A one-dimensional cluster ABCD with contact forces

The real line holds one particle A of mass 1, one particle B of mass 3, one particle C of mass 1 and a fixed centre D. H = Σpᵢ²/2mᵢ + Σgᵢⱼδ(xᵢ − xⱼ) over six pairs (ħ = 1), where g(AB) = −3, g(AC) = −1, g(AD) = 2, g(BC) = −4, g(BD) = −2 and g(CD) = −1. Is ABCD stable, and where is the bottom E of its spectrum?

Decimal bounds, including those on the margin of stability, are rounded outwards (lower ones down, upper ones up). Percentages come from the printed bounds.

A pair of reduced mass μ has the cusp exp(−κ|x|), with κ = −μg: κ(AB) = 3 × 3/4 = 9/4, κ(AC) = 1 × 1/2 = 1/2, κ(AD) = −2 × 1 = −2, κ(BC) = 4 × 3/4 = 3, κ(BD) = 2 × 3 = 6 and κ(CD) = 1 × 1 = 1. So AB is bound at −½ × 9/4 × 3 = −27/8, AC is bound at −½ × 1/2 × 1 = −1/4, BC is bound at −½ × 3 × 4 = −6, BD is bound at −½ × 6 × 2 = −6 and CD is bound at −½ × 1 × 1 = −1/2.

Share each particle's kinetic energy equally among its attractive pairs (two for A, three for B, three for C), which then have reduced masses μ(AB) = 18/11, μ(AC) = 6/5, μ(BC) = 9/4, μ(BD) = 9 and μ(CD) = 3. Dropping the AD repulsion leaves E ≥ −Σμg²/2 = −5001/110 ≥ −45.4637.

Barta: E is at least the least Hψ/ψ of any positive ψ. The product ψ of the six cusps cancels every δ, and decays in each gap at the rate a = Σκ of the pairs spanning it. With vᵢ = −∂ᵢ ln ψ/mᵢ, the twelve orderings up to reflection have
ordering | a | v | Hψ/ψ = −Σ½mv² | probability, rounded to sum to 1
ABCD | 3/4, 15/2, 5 | −3/4, −9/4, 5/2, 0 | −11 | 0.1515
ABDC | 3/4, 15/2, 9/2 | −3/4, −9/4, 0, 9/2 | −18 | 0.1683
ACBD | 3/4, 17/4, 5 | −3/4, −7/2, −1/4, 0 | −13/2 | 0.2673
ACDB | 3/4, 17/4, 45/4 | −3/4, −7/2, 0, 15/4 | −55/2 | 0.1188
ADBC | 3/4, 39/4, 9/2 | −3/4, 0, 7/4, 9/2 | −15 | 0.1295
ADCB | 3/4, 39/4, 45/4 | −3/4, 0, −3/2, 15/4 | −45/2 | 0.0518
BACD | 45/4, 15/2, 5 | −15/4, 15/4, 5/2, 0 | −125/4 | 0.0101
BADC | 45/4, 15/2, 9/2 | −15/4, 15/4, 0, 9/2 | −153/4 | 0.0112
BCAD | 45/4, 39/4, 5 | −15/4, 3/2, 19/4, 0 | −67/2 | 0.0078
BDAC | 45/4, 17/4, 9/2 | −15/4, 0, −1/4, 9/2 | −125/4 | 0.0198
CABD | 9/2, 17/4, 5 | −9/2, 1/4, −1/4, 0 | −41/4 | 0.0445
CBAD | 9/2, 39/4, 5 | −9/2, −7/4, 19/4, 0 | −26 | 0.0194
The least value, in BADC, proves E ≥ −153/4 = −38.2500. The probabilities go as 1/Πa, and averaging with their unrounded values gives E ≤ −15.3927.

The v need not be a gradient. Squaring ∂ᵢ + mᵢvᵢ proves E ≥ −max Σ½mv² whenever the separation speeds of two neighbours, before and after their exchange, add up to at least −2g: 6 for AB, 2 for AC, −4 for AD, 8 for BC, 4 for BD and 2 for CD. The centre D keeps v = 0. The optimum rounds to this, with v reversed and negated in mirror images.
ordering | v | Σ½mv²
ABCD | −3.83, −2.46, 2.02, 0 | 18.45205
ABDC | −2.51, −2.2, 0, 4.02 | 18.49025
ACBD | −3.33, −4.68, −1.16, 0 | 18.51405
ACDB | −1.63, −3.17, 0, 2.84 | 18.4513
ADBC | −0.49, 0, 1.8, 5.19 | 18.4481
ADCB | −0.2, 0, −1.17, 3.44 | 18.45485
BACD | −3.35, 1.28, 1.24, 0 | 18.42175
BADC | −2.16, 3.53, 0, 3.24 | 18.47765
BCAD | −2.21, 2.16, 4.2, 0 | 18.47895
BDAC | −3.01, 0, −0.47, 3.07 | 18.41305
CABD | −5.45, −2.1, −0.99, 0 | 18.5264
CBAD | −4.03, −0.4, 4.49, 0 | 18.4405
In ABDC, for instance, AB has 0.31 + 5.69 = 6 with BADC, BD has 2.2 + 1.8 = 4 with ADBC and DC has 4.02 − 2.02 = 2 with ABCD. Hence E ≥ −18.5264.

For an upper bound, let the rate in a gap depend freely on the two groups that it separates: a = 1.8 for A–BCD, 10.1 for B–ACD, 4.5 for C–ABD, 7.2 for D–ABC, 8.6 for AB–CD, 5.4 for AC–BD and 9.7 for AD–BC.
ordering | probability | v | Σ½mv² | contacts Σga
ABCD | 0.1059 | −1.8, −34/15, 1.4, 0 | 10.31 | −5.4 − 34.4 − 7.2 = −47
ABDC | 0.1694 | −1.8, −34/15, 0, 4.5 | 19.45 | −5.4 − 17.2 − 4.5 = −27.1
ACBD | 0.1686 | −1.8, −3.6, −0.6, 0 | 8.640 | −1.8 − 21.6 − 14.4 = −37.8
ACDB | 0.1202 | −1.8, −3.6, 0, 101/30 | 25.10 | −1.8 − 5.4 − 20.2 = −27.4
ADBC | 0.1502 | −1.8, 0, 26/15, 4.5 | 16.25 | 3.6 − 19.4 − 18 = −33.8
ADCB | 0.0669 | −1.8, 0, −0.4, 101/30 | 18.70 | 3.6 − 9.7 − 40.4 = −46.5
BACD | 0.0189 | −101/30, 1.5, 1.4, 0 | 19.11 | −30.3 − 8.6 − 7.2 = −46.1
BADC | 0.0302 | −101/30, 1.5, 0, 4.5 | 28.25 | −30.3 + 17.2 − 4.5 = −17.6
BCAD | 0.0167 | −101/30, 0.4, 2.5, 0 | 20.21 | −40.4 − 9.7 + 14.4 = −35.7
BDAC | 0.0481 | −101/30, 0, 0.9, 4.5 | 27.53 | −20.2 + 10.8 − 4.5 = −13.9
CABD | 0.0674 | −4.5, −0.9, −0.6, 0 | 11.07 | −4.5 − 16.2 − 14.4 = −35.1
CBAD | 0.0375 | −4.5, −26/15, 2.5, 0 | 17.76 | −18 − 29.1 + 14.4 = −32.7
The unrounded entries give E ≤ −16.8417, and sums of 3, 8 and 24 such functions give −17.0569, −17.2451 and −17.3343 (1.0 s).

Against E ≤ −17.3343, relative gaps are 162% for shared kinetic energy, 121% for Barta and 6.5% for the unrounded v, whose bound is −18.4664 (20 ms). Dropping the AD repulsion lowers that to −21.217. Uncertified, the optimum's multipliers (and the trial state) give probability 0.156 (0.175) to ABDC, 0.134 (0.159) to ADBC and 0.096 (0.139) to ACBD, the trial state's three likeliest orderings, while ⟨δ⟩ is 2.19 (1.83) for AB, 1.51 (1.39) for AC, 0.51 (1.20) for AD, 3.61 (3.56) for BC, 6.28 (6.39) for BD and 2.89 (3.06) for CD.

The same bound on the fragments gives thresholds of at least −15.4601 for A + BCD, at least −11.0167 for D + ABC, at least −8.3351 for C + ABD, −25/4 for AC + BD, −6 for AD + BC, −31/8 for AB + CD and at least −0.7763 for B + ACD. So ABCD is stable, by at least 1.8742, or about 11% of |E|.